Certified correlations of a spin-½ Heisenberg strip with three sites and three squares per cell

Each cell n ∈ ℤ has spins aₙ, bₙ and cₙ of length ½ (ħ = 1), and

H = Σₙ [aₙ·bₙ + aₙ·cₙ + cₙ·aₙ₊₁ + aₙ·bₙ₊₁ + bₙ·aₙ₊₁].

Bound the mean of O = aₙ·bₙ, averaged over n, in every ground state, and then other correlations.

Bounds, including those on probabilities, are rounded outwards (lower ones down, upper ones up). Widths and probabilities come from the printed bounds.

The spectrum of O runs from −0.75 to 0.25. A matrix-product state of bond dimension χ = 48 has energy at most U = −1.6919 per cell. A ground state of H is a trial state for H + tΣₙO, so if that operator's energy is at least L(t), then t⟨O⟩ ≥ L(t) − U.

For t = 1, that operator is the sum of the translates of

K = 1.75 a₂·b₂ + 0.25 a₃·b₃ + a₂·c₂ + c₁·a₂ + a₂·b₃ + b₁·a₂.

The sectors of K begin at −1.769 for total spin ½, −2.1791 for 3/2, −2.003 for 5/2 and 1.5 for 7/2. So ⟨O⟩ ≥ (−2.180 + 1.6919)/1 ≥ −0.489.

For t = −1, take

K = a₂·c₂ + c₁·a₂ + a₂·b₃ + b₁·a₂.

The cluster also holds b₂ and a₃, which this operator leaves free but the sectors count. The sectors of K begin at −1.5 for total spin ½, −1.5 for 3/2, −1.5 for 5/2 and 1 for 7/2. So ⟨O⟩ ≤ (−1.5 + 1.6919)/(−1) ≤ −0.191.

Averaged over translations, any state's density matrix on the consecutive sites b₁, c₁, a₂, b₂, c₂, a₃, b₃, c₃, a₄, b₄, c₄ (written b₁…c₄) has equal marginals on its first and last eight spins. Minimizing the energy over all such matrices, at round values of t picked with hindsight from the optimization below, gives:

t | L(t) | ⟨O⟩
−1 | −1.449 | ≤ −0.242
−0.5 | −1.556 | ≤ −0.271
−0.2 | −1.6405 | ≤ −0.257
0.2 | −1.7764 | ≥ −0.423
0.5 | −1.895 | ≥ −0.407
1 | −2.122 | ≥ −0.431

With t optimized for each side, and shown rounded, the interval closes as follows. Each row rests on separate certificates, which are not printed. Widths are fractions of the operator's spectral range.

best cluster tried of each length, by L(0) | L(0) | best t (lower, upper) | ⟨O⟩ | width | time
a₁…b₂ | −2.146 | 3.22, −2.62 | −0.615 to 0.073 | 69% | 0.04 s
a₁…c₂ | −1.988 | 2.18, −1.96 | −0.569 to 0.033 | 60% | 0.06 s
b₁…b₃ | −1.75001 | 0.94, −0.83 | −0.477 to −0.213 | 26% | 0.08 s
b₁…c₃ | −1.732 | 0.74, −0.70 | −0.450 to −0.232 | 22% | 0.1 s
a₁…c₃ | −1.730 | 0.73, −0.703 | −0.448 to −0.236 | 21% | 0.2 s
b₁…b₄ | −1.708 | 0.449, −0.43 | −0.410 to −0.268 | 14% | 0.7 s
b₁…c₄ | −1.706 | 0.416, −0.40 | −0.405 to −0.274 | 13% | 3 s

Without any U, b₁…c₄ allows −0.75 to 0.25; with U = −1.24999 (χ = 1), −0.682 to 0.064; with U = −1.521 (χ = 2), −0.572 to −0.089; with U = −1.687 (χ = 4), −0.416 to −0.262.

The same method bounds other means. The last two columns, from the density matrix that gives L(0) and from the trial state, are uncertified.

operator | spectral range | proved on b₁…c₄ | width | at L(0) | trial state
aₙ·bₙ | 1 | −0.405 to −0.274 | 13% | −0.340 | −0.345
aₙ·cₙ | 1 | −0.418 to −0.284 | 13% | −0.352 | −0.355
aₙ·bₙ₊₁ | 1 | −0.396 to −0.265 | 13% | −0.331 | −0.318
bₙ·cₙ | 1 | 0.223 to 0.249 | 2.6% | 0.241 | 0.241
aₙ·aₙ₊₁ | 1 | 0.187 to 0.234 | 4.7% | 0.215 | 0.208
bₙ·bₙ₊₁ | 1 | 0.212 to 0.247 | 3.5% | 0.235 | 0.231
cₙ·cₙ₊₁ | 1 | 0.196 to 0.243 | 4.7% | 0.229 | 0.225
bₙ·cₙ₊₁ | 1 | 0.192 to 0.240 | 4.8% | 0.223 | 0.214
cₙ·aₙ₊₂ | 1 | −0.261 to −0.135 | 13% | −0.195 | −0.184

These averages over n have consequences. The spins aₙ and bₙ are entangled for at least some n, as −0.274 < −0.25, the limit for separable states, and form a singlet with mean probability 52.4 to 65.5%. The spins aₙ and cₙ are entangled for at least some n, as −0.284 < −0.25, and form a singlet with mean probability 53.4 to 66.8%. The spins aₙ and bₙ₊₁ are entangled for at least some n, as −0.265 < −0.25, and form a singlet with mean probability 51.5 to 64.6%.